Frustrating spins 1/2 on an 8-site fragment of the simple cubic lattice

All 8 sites have spin s = 1/2. H = Σ J Sᵢ·Sⱼ over 8 bonds:
J = 4 on 1–2, 2–3, 2–6
J = −1 on 1–4, 5–8, 6–7, 7–8
J = x on 3–7
As x rises from 0, bound the first point x* at which the ground state's total spin changes.

Bounds are rounded outwards (lower ones down, upper ones up), and the intercepts and slopes of the states' lines are rounded up. Percentages come from the printed bounds.

Write H = A + xB. For x ≤ 0, Lieb–Mattis applies to the sublattices {1,3…8} and {2}, of spins 7×1/2 = 7/2 and 1/2, so S = 3. Let E be the lowest energy with S = 3, and F that of the other 4 sectors. Certified diagonalization (<0.1 s) gives, at x = 0:
S | multiplets | energy ≥ | slope ⟨B⟩ ≤
0 | 14 | −5.483 | −0.255
1 | 28 | −5.637 | −0.007
2 | 20 | −5.788 | 0.123
3 | 7 | −5.926 | 0.211
4 | 1 | 1.999 | 0.251

Split B into solvable pieces:
  S₃·S₇ ≥ −(1/2)×(1/2 + 1) = −0.75
So B ≥ −0.75. By Weyl, F ≥ −5.788 − 0.75x while E's state at x = 0 gives E ≤ −5.925 + 0.211x, so x* ≥ 0.137/0.961 ≥ 0.142.

E and F are concave, so they lie above their chords and below their states' lines ⟨A⟩ + x⟨B⟩. The spin holds while one of E's lines is under F's chords, and has changed once one of F's lines is under E's chords. A coarse scan first finds the spin changed at x = 1, so start there.
x = 1: E ≥ −5.721 with line −5.919 + 0.199x, and F ≥ −5.889 (S = 0) with line −5.368 − 0.52x.
  −5.925 + 0.211x minus F's chord is −0.137 at 0 and 0.175 at 1, so x* ≥ 1×0.137/0.312 ≥ 0.43.
  −5.368 − 0.52x minus E's chord is 0.558 at 0 and −0.167 at 1, so x* ≤ 1×0.558/0.725 ≤ 0.77.
x = 0.6: E ≥ −5.802 with line −5.923 + 0.205x, and F ≥ −5.765 (S = 2) with line −5.712 − 0.087x.
  [0, 0.6] is safe: at worst, at 0.6, −5.800 < −5.765.
  −5.919 + 0.199x minus F's chord is −0.0346 at 0.6 and 0.169 at 1, so x* ≥ 0.6 + 0.4×0.0346/0.2036 ≥ 0.667.
  −5.712 − 0.087x minus E's chord is 0.0378 at 0.6 and −0.078 at 1, so x* ≤ 0.6 + 0.4×0.0378/0.1158 ≤ 0.731.
x = 0.75: E ≥ −5.771 with line −5.922 + 0.203x, and F ≥ −5.785 (S = 2) with line −5.648 − 0.182x.
  −5.922 + 0.203x minus F's chord is −0.0352 at 0.6 and 0.01525 at 0.75, so x* ≥ 0.6 + 0.15×0.0352/0.05045 ≥ 0.704.
  −5.648 − 0.182x minus E's chord is 0.0448 at 0.6 and −0.0135 at 0.75, so x* ≤ 0.6 + 0.15×0.0448/0.0583 ≤ 0.716.
x = 0.71: E ≥ −5.7787 with line −5.9225 + 0.2027x, and F ≥ −5.7783 (S = 2) with line −5.6672 − 0.1563x.
  [0.6, 0.71] is safe: at worst, at 0.71, −5.7785 < −5.7783.
  −5.9225 + 0.2027x minus F's chord is −0.000283 at 0.71 and 0.014525 at 0.75, so x* ≥ 0.71 + 0.04×0.000283/0.014808 ≥ 0.7107.
  −5.6672 − 0.1563x minus E's chord is 0.000527 at 0.71 and −0.013425 at 0.75, so x* ≤ 0.71 + 0.04×0.000527/0.013952 ≤ 0.7116.

So 0.7107 ≤ x* ≤ 0.7116. The width is 0.13% of the lower end, and Weyl's bound reached 20% of that end. To first order in x, S = 0 would cross at (−5.483 + 5.926)/(0.211 + 0.255) ≈ 0.951. Classical spins start to cant near 0.667. Further diagonalization finds a ground state with S = 2 at x = 0.713; S = 0 at x = 1, 1.5, 2, 3, 5 and 10.